A donor in a parabolic dot

The confinement has ω_x = 0.25, ω_y = 0.25 and ω_z = 2. In effective atomic units and without spin, H = ½p² + 0.03125x² + 0.03125y² + 2z² − 1/r. Enclose E, the lowest level with L_z = m = 0 and odd parity under z → −z, in the 3D continuum.

Bounds, including intermediate ones, are rounded outwards (lower ones down, upper ones up), and each ε up to which W ≥ 0 is proved is rounded down. Gaps and percentages come from the printed numbers.

Expanded, H = H₀ − 1/r with H₀ = ½p² + 0.03125ρ² + 2z², where ρ² = x² + y². Its transverse frequency is 0.25. Its spectrum in the sector starts at E₀ = 0.25 + 1.5·2 = 3.25.

Dropping the harmonic terms leaves the Coulomb level n = 2, so E ≥ −1/8. Giving 0.125p² to the attraction puts its level n = 2 at −0.125/0.25. Then H₀ − 0.125p² starts at 3.25·√0.75 ≥ 2.8145. Together, E ≥ 2.3145. From above, the trial function r e^(−λr) with nℓ = 2p has ⟨H⟩ = 0.5λ² − 0.5λ + 9.09375/λ², and λ = 2.2 gives E ≤ 3.1989.

To prove E ≥ ε, show that H − ε has no negative eigenvalue. For a share t of the kinetic energy, write H − ε = [t(p² + λ²)/2 − 1/r] + W. The bracket is diagonal in the Sturmians, which are Coulomb functions with the common exponent λ and ⟨1/r⟩ = 1. Its entries are tλn − 1, with n = radial nodes + ℓ + 1, so only the first few are negative. If W ≥ 0, then W ≥ WP(PWP)⁻¹PW for any projector P (Aronszajn), and with P on a few Sturmians that leaves a finite matrix. For one function φ, with w = ⟨s, Wφ⟩ on each Sturmian s, the determinant changes sign, so that one negative eigenvalue is lifted, if ⟨φ, Wφ⟩ + Σw²/(tλn − 1) < 0. Sturmians left out of a table have w = 0.

Take t = 0.17, λ = 2.5 and ε = 2.42. Then H₀ − 0.085p² starts at 3.25·√0.83 ≥ 2.9608. That is at least ε + tλ²/2 = 2.95125, so W ≥ 0. For the single Sturmian φ with nℓ = 2p,
  Wφ = [4.15/r − 5.545 + 0.03125ρ² + 2z²]φ.
The table has each operator's element between s and φ at λ = 1. By scaling, w is their sum with the weights −5.545/2.5 = −2.218, 0.03125/2.5³ = 0.002 and 2/2.5³ = 0.128, plus 4.15 for s = φ.
s (nℓ) | overlap | ρ² | z² | w | tλn − 1 | w²/(tλn − 1)
2p | 2 | 6 | 9 | 0.8780 | −0.15 | −5.139
3p | −1 | −9 | −27/2 | 0.4720 | 0.275 | 0.8101
4p | 0 | 9√10/5 | 27√10/10 | 1.104 | 0.7 | 1.741
4f | 0 | −12√10/5 | 12√10/5 | 0.9563 | 0.7 | 1.306
5p | 0 | −3√5/5 | −9√5/10 | −0.2603 | 1.125 | 0.06023
5f | 0 | 6√5/5 | −6√5/5 | −0.3381 | 1.125 | 0.1016
The last column and ⟨φ, Wφ⟩ = 0.8780 add up to −0.24 < 0. That lifts the bracket's only negative entry, so E ≥ 2.42.

Now P takes all Sturmians with n ≤ N. The upper bound is Rayleigh–Ritz's in the same shells, with its own λ, and both are checked in interval arithmetic.
N | functions | λ | t | lower | upper | gap/binding | seconds, given λ
2 | 1 | 2.5 | 0.17 | 2.42 | 3.20 | 1.1 | 0.02
3 | 2 | 3.5 | 0.103 | 2.447 | 2.99 | 0.76 | 0.02
4 | 4 | 2.7 | 0.142 | 2.492 | 2.68 | 0.26 | 0.02
6 | 9 | 3 | 0.118 | 2.521 | 2.573 | 0.073 | 0.03
8 | 16 | 3 | 0.1166 | 2.5293 | 2.5449 | 0.022 | 0.02
11 | 30 | 3 | 0.1158 | 2.53470 | 2.5376 | 0.0041 | 0.02
15 | 56 | 4 | 0.074 | 2.535422 | 2.53561 | 2.6e-4 | 0.02
21 | 110 | 4 | 0.07399 | 2.5354688 | 2.5354730 | 5.9e-6 | 0.1
29 | 210 | 6 | 0.03638 | 2.535471142 | 2.535471235 | 1.3e-7 | 0.5
The binding energy obeys 0.714528765 ≤ E₀ − E ≤ 0.714528858, and relative gaps use its lower end. The earlier lower bounds fall short of the best upper one by 372% (free atom), 31% (shared kinetic energy) and 16% (one-function projection). For a host like GaAs (mass 0.067, permittivity 12.5) the energy unit is 11.7 meV, so this level lies about 8.36 meV below E₀.

Keeping only the lowest angular momenta, at N = 15 and the same λ, with t searched afresh:
max ℓ | its weight in ψ at N = 29 (uncertified) | lower | upper
1 | 0.7867 | 2.457 | 2.92
3 | 0.1721 | 2.516 | 2.633
5 | 0.0333 | 2.5301 | 2.563
7 | 0.0064 | 2.5339 | 2.5432
9 | 0.0012 | 2.53509 | 2.5376

At N = 15 and λ = 4, a small t leaves more Sturmians with tλn < 1, and a large t makes W ≥ 0 fail sooner:
t | 1/(tλ) | W ≥ 0 is proved up to ε = | lower
0.007 | 35.7 | 3.1826 | none found
0.02 | 12.5 | 3.0573 | 2.509
0.04 | 6.25 | 2.8643 | 2.5324
0.074 | 3.38 | 2.53543 | 2.535422
0.14 | 1.79 | 1.8939 | 1.893

The best Ritz function's moments (uncertified), with the first trial's in brackets, are ⟨1/r⟩ ≈ 0.818 (1.10), ⟨ρ²⟩ ≈ 1.84 (0.620) and ⟨z²⟩ ≈ 0.707 (0.930).

Other levels, bounded the same way:
sector | level | lower | upper | level − E ≥ | ≤
m = 0, even in z | 1 | 0.18826 | 0.18827 | −2.34722 | −2.34720
m = 1, even in z | 1 | 1.01280 | 1.01282 | −1.52268 | −1.52265
m = 1, odd in z | 1 | 3.06044 | 3.06045 | 0.52496 | 0.52498

Varying a factor on the confining frequencies:
factor | E₀ | binding at least | at most
0.3 | 0.975 | 0.43579 | 0.43580
0.7 | 2.275 | 0.61452 | 0.61453
1 | 3.25 | 0.71452 | 0.71453
1.4 | 4.55 | 0.82626 | 0.82628